Glauber dynamics of a lattice gas on the tetragonal lattice

Every site of the tetragonal lattice (each site has 4 in-plane bonds and 2 interlayer bonds) has a particle (●) or none (○). A configuration's weight has a factor 1/2 per in-plane bond with both ends occupied, 3 per interlayer bond with both ends occupied and 1/3 per particle. At rate 1 each site is redrawn given the rest. Bound the generator's least nonzero decay rate Δ, for all large periodic systems whose sides are multiples of 6 cells.

All bounds and ranges are rounded outwards (lower limits down, upper ones up). The percentage width comes from the printed bounds.

Dobrushin's bound. A one-site difference between two coupled copies heals at rate 1. It spreads to a neighbour no faster than its influence, the total variation by which it changes that neighbour's law. So Δ ≥ 1 − Σ influence. Throughout, outside neighbours are treated as independent, even if shared or adjacent, which only adds cases. A site's law, as one neighbour (the partner) changes, with one row for each value of its odds:
other neighbours | odds ●:○ without the partner | P(●) if the partner is ●, ○ | influence
in-plane bond (largest only):
in-plane ●●●, interlayer ●● | 3:8 | 3/19, 3/11 | 24/209
in-plane ●●○, interlayer ●● | 3:4 | 3/11, 3/7 | 12/77
in-plane ●●○, interlayer ●○ | 1:4 | 1/9, 1/5 | 4/45
in-plane ●○○, interlayer ●● | 3:2 | 3/7, 3/5 | 6/35
in-plane ●○○, interlayer ●○ | 1:2 | 1/5, 1/3 | 2/15
in-plane ○○○, interlayer ●● | 3:1 | 3/5, 3/4 | 3/20
in-plane ○○○, interlayer ●○ | 1:1 | 1/3, 1/2 | 1/6
in-plane ○○○, interlayer ○○ | 1:3 | 1/7, 1/4 | 3/28
interlayer bond (largest only):
in-plane ●●●●, interlayer ● | 1:16 | 3/19, 1/17 | 32/323
in-plane ●●●○, interlayer ● | 1:8 | 3/11, 1/9 | 16/99
in-plane ●●○○, interlayer ● | 1:4 | 3/7, 1/5 | 8/35
in-plane ●●○○, interlayer ○ | 1:12 | 1/5, 1/13 | 8/65
in-plane ●○○○, interlayer ● | 1:2 | 3/5, 1/3 | 4/15
in-plane ●○○○, interlayer ○ | 1:6 | 1/3, 1/7 | 4/21
in-plane ○○○○, interlayer ● | 1:1 | 3/4, 1/2 | 1/4
in-plane ○○○○, interlayer ○ | 1:3 | 1/2, 1/4 | 1/4
Here 1 − (4·6/35 + 2·4/15) is about −0.22, so it fails.

Pairs. Minus the generator is a sum H of projectors hₓ = 1 − (conditional average over site x), which commute unless adjacent, so H² ≥ H + Σ{h,h′} over bonds. Also {h,h′} ≥ −c(h + h′), with c the two sites' maximal correlation given the rest. The largest distinct values:
bond | their odds without each other | joint weights | c²
in-plane | 3:2, 3:2 | [[9,12], [12,8]] | 72²/(21·20·21·20) = 36/1225
interlayer | 1:2, 1:2 | [[3,2], [2,4]] | 8²/(5·6·5·6) = 16/225
So the largest c on each bond equals the largest influence, and this gains nothing on Dobrushin.

The coefficient of h may depend on the other sites, which h leaves alone. An exact check shows {h,h′} + ah + a′h′ ≥ 0 with these a, listed by the site's odds without its partner, for partner ●, ○:
interlayer bond: 1:16 → −0.043, 0.467; 1:48 → −0.067, 0.363; 1:24 → −0.027, 0.314; 1:8 → 0.056, 0.307; 1:12 → 0.023, 0.301; 1:4 → 0.134, 0.311; 1:6 → 0.091, 0.285; 1:2 → 0.232, 0.311; 1:3 → 0.182, 0.301; 1:1 → 0.325, 0.329
in-plane bond: 3:8 → 0.261, 0.088; 1:8 → 0.14, 0.047; 1:24 → 0.058, 0.019; 3:4 → 0.253, 0.11; 1:12 → 0.103, 0.035; 3:2 → 0.235, 0.104; 3:1 → 0.181, 0.077; 1:4 → 0.21, 0.073; 1:6 → 0.143, 0.061; 1:2 → 0.24, 0.102; 1:3 → 0.207, 0.089; 1:1 → 0.25, 0.112
Over its bonds, a site's a add up, for example, to 2·0.134 + 2·0.11 + 2·0.235 = 0.958 amid in-plane ●●○○, interlayer ●●; 0.023 + 0.311 + 2·0.073 + 2·0.24 = 0.96 amid in-plane ●●○○, interlayer ●○; 2·0.232 + 3·0.104 + 0.181 = 0.957 amid in-plane ●○○○, interlayer ●●; 0.091 + 0.311 + 3·0.102 + 0.25 = 0.958 amid in-plane ●○○○, interlayer ●○; 2·0.285 + 3·0.061 + 0.207 = 0.96 amid in-plane ●○○○, interlayer ○○; 0.182 + 0.329 + 4·0.112 = 0.959 amid in-plane ○○○○, interlayer ●○; 2·0.301 + 4·0.089 = 0.958 amid in-plane ○○○○, interlayer ○○. The largest possible sum is 0.96, so Δ ≥ 0.04.

Clusters. A semidefinite program shares the products in H² among the bonds and the connected sets of k sites, so that each set's Σb{h,h′} + Σah is ≥ 0 for every boundary. Then Δ ≥ 1 − Σa, summed over the sets that contain a site.
k | shapes | boundary cases | Δ ≥ (each a constant) | Δ ≥ (each a depends on the neighbours) | unknowns in the latter | seconds
2 | 2 | 133 | fails (≈ −0.22) | 0.0446 | 44 | 0.1
3 | 3 | 2070 | fails (≈ −0.18) | 0.0854 | 213 | 6
Without the positive products of non-neighbours, k = 3 gives 0.0618.

Upper bound. Δ ≤ ⟨H²⟩/⟨H⟩ for any test function. Take Σεₓuₓ, with u = 1, 0 on ●, ○ and ε changing sign across in-plane bonds only. With dₓ = hₓuₓ, the ratio is 1 + 2Σ_bonds Re(ε*ε′)⟨dd′⟩/Σ_sites |ε|²⟨d²⟩. Each average lies between its extremes over all boundary conditions of a surrounding patch:
patch | ⟨d²⟩ | ⟨dd′⟩ in-plane | ⟨dd′⟩ interlayer | Δ ≤
12 sites (0.05 s) | 0.059 to 0.216 | 0.0034 to 0.0292 | −0.0532 to −0.007 | 0.873
14 sites (0.07 s) | 0.064 to 0.215 | 0.004 to 0.029 | −0.053 to −0.0071 | 0.860
20 sites (1 s) | 0.087 to 0.213 | 0.0058 to 0.0286 | −0.0525 to −0.0087 | 0.810
Per cell, the last is 1 + (−4·0.0058 − 2·0.0087)/(0.213). So 0.0854 ≤ Δ ≤ 0.810, a width of 89% of the upper bound.